Local energies for atoms coupled to cavities on a graph of five sites and six bonds

The bonds ⟨ij⟩ are 1–2, 1–3, 2–3, 2–4, 3–4, 3–5. N bosonic excitations hop by −Σ t(bᵢ†bⱼ + bⱼ†bᵢ). On site 5 a two-level atom holds at most one, at energy δ, and elsewhere a cavity holds any number, at energy 0. Enclose the lowest eigenvalue E₀ for
  (a) N = 2; t = 2 on 3–5 and 1 elsewhere; δ = −4
  (b) N = 2; t = 1; δ = −2

Bounds are rounded outwards (lower ones down, upper ones up). Percentages come from the rounded numbers as printed.

(a) Use the symmetric wavefunction ψ of the N positions, labelled by the sites' occupations. A hop from a site with n bosons then carries a factor n. No off-diagonal element is positive, so by Perron–Frobenius some ground state is nonnegative and has every symmetry. Up to the site permutation (1 4), the amplitudes (with their weights) are ψ₁ on 20000 (2), ψ₂ on 11000 (4), ψ₃ on 10100 (4), ψ₄ on 10010 (2), ψ₅ on 10001 (4), ψ₆ on 02000 (1), ψ₇ on 01100 (2), ψ₈ on 01001 (2), ψ₉ on 00200 (1), ψ₁₀ on 00101 (2). The weight w counts the configurations that share an amplitude, times N!/Π nᵢ!. H is symmetric for the squared norm Σ wψ², and ⟨H⟩ = Σ wψ(Hψ)/Σ wψ². On the amplitudes, H acts as
  (Hψ)₁ = −2ψ₂ − 2ψ₃
  (Hψ)₂ = −ψ₁ − ψ₃ − ψ₄ − ψ₆ − ψ₇
  (Hψ)₃ = −ψ₁ − ψ₂ − ψ₄ − 2ψ₅ − ψ₇ − ψ₉
  (Hψ)₄ = −2ψ₂ − 2ψ₃
  (Hψ)₅ = −2ψ₃ − 4ψ₅ − ψ₈ − ψ₁₀
  (Hψ)₆ = −4ψ₂ − 2ψ₇
  (Hψ)₇ = −2ψ₂ − 2ψ₃ − ψ₆ − 2ψ₈ − ψ₉
  (Hψ)₈ = −2ψ₅ − 2ψ₇ − 4ψ₈ − ψ₁₀
  (Hψ)₉ = −4ψ₃ − 2ψ₇ − 4ψ₁₀
  (Hψ)₁₀ = −2ψ₅ − ψ₈ − 2ψ₉ − 4ψ₁₀
The row sums are −4, −5, −7, −4, −8, −6, −8, −9, −10, −9, so E₀ ≥ −10 (Gershgorin).

For any positive ψ, the lowest level is a weighted average of the entry-by-entry ratios Hψ/ψ, as the overlap of ψ with that nonnegative ground state shows. So the least ratio is a lower bound (Barta), while ⟨H⟩ is an upper bound. ψ = (2, 2, 3, 2, 4, 2, 4, 5, 6, 6) gives Hψ = (−10, −13, −24, −10, −33, −16, −28, −42, −44, −49), with ratios of about −5, −6.5, −8, −5, −8.25, −8, −7, −8.4, −7.33, −8.17. The least gives E₀ ≥ −42/5 = −8.4, and ⟨H⟩ = (−40 − 104 − 288 − 40 − 528 − 32 − 224 − 420 − 264 − 588)/(8 + 16 + 36 + 8 + 64 + 4 + 32 + 50 + 36 + 72) = −1264/163 ≤ −7.7546.

ψ = (3, 4, 7, 3, 11, 5, 9, 14, 14, 16) gives Hψ = (−22, −27, −55, −22, −88, −34, −69, −112, −110, −128), with ratios of about −7.33, −6.75, −7.86, −7.33, −8, −6.8, −7.67, −8, −7.86, −8. The least gives E₀ ≥ −8, and ⟨H⟩ = (−132 − 432 − 1540 − 132 − 3872 − 170 − 1242 − 3136 − 1540 − 4096)/(18 + 64 + 196 + 18 + 484 + 25 + 162 + 392 + 196 + 512) ≤ −7.8819.

Hence −8 ≤ E₀ ≤ −7.8819, a gap of 3.0% of the trial energy's depth below the best unsymmetrized configuration (at −4). Numerically (uncertified) E₀ ≈ −7.9006, so the lower bound has 84% of the slack.

(b) Now
  (Hψ)₁ = −2ψ₂ − 2ψ₃
  (Hψ)₂ = −ψ₁ − ψ₃ − ψ₄ − ψ₆ − ψ₇
  (Hψ)₃ = −ψ₁ − ψ₂ − ψ₄ − ψ₅ − ψ₇ − ψ₉
  (Hψ)₄ = −2ψ₂ − 2ψ₃
  (Hψ)₅ = −ψ₃ − 2ψ₅ − ψ₈ − ψ₁₀
  (Hψ)₆ = −4ψ₂ − 2ψ₇
  (Hψ)₇ = −2ψ₂ − 2ψ₃ − ψ₆ − ψ₈ − ψ₉
  (Hψ)₈ = −2ψ₅ − ψ₇ − 2ψ₈ − ψ₁₀
  (Hψ)₉ = −4ψ₃ − 2ψ₇ − 2ψ₁₀
  (Hψ)₁₀ = −2ψ₅ − ψ₈ − ψ₉ − 2ψ₁₀
The row sums are −4, −5, −6, −4, −5, −6, −7, −6, −8, −6, so E₀ ≥ −8.

ψ = (3, 4, 4, 3, 3, 5, 5, 4, 6, 4) gives Hψ = (−16, −20, −24, −16, −18, −26, −31, −23, −34, −24), with ratios of about −5.33, −5, −6, −5.33, −6, −5.2, −6.2, −5.75, −5.67, −6. The least gives E₀ ≥ −31/5 = −6.2, and ⟨H⟩ = (−96 − 320 − 384 − 96 − 216 − 130 − 310 − 184 − 204 − 192)/(18 + 64 + 64 + 18 + 36 + 25 + 50 + 32 + 36 + 32) = −2132/375 ≤ −5.6853.

ψ = (8, 10, 13, 8, 11, 13, 16, 14, 20, 15) gives Hψ = (−46, −58, −73, −46, −64, −72, −93, −81, −114, −86), with ratios of about −5.75, −5.8, −5.62, −5.75, −5.82, −5.54, −5.81, −5.79, −5.7, −5.73. The least gives E₀ ≥ −64/11 ≥ −5.8182, and ⟨H⟩ = (−736 − 2320 − 3796 − 736 − 2816 − 936 − 2976 − 2268 − 2280 − 2580)/(128 + 400 + 676 + 128 + 484 + 169 + 512 + 392 + 400 + 450) ≤ −5.7352.

Hence −5.8182 ≤ E₀ ≤ −5.7352, a gap of 2.2% of the trial energy's depth below the best unsymmetrized configuration (at −2). Numerically E₀ ≈ −5.7365, so the lower bound has 98% of the slack.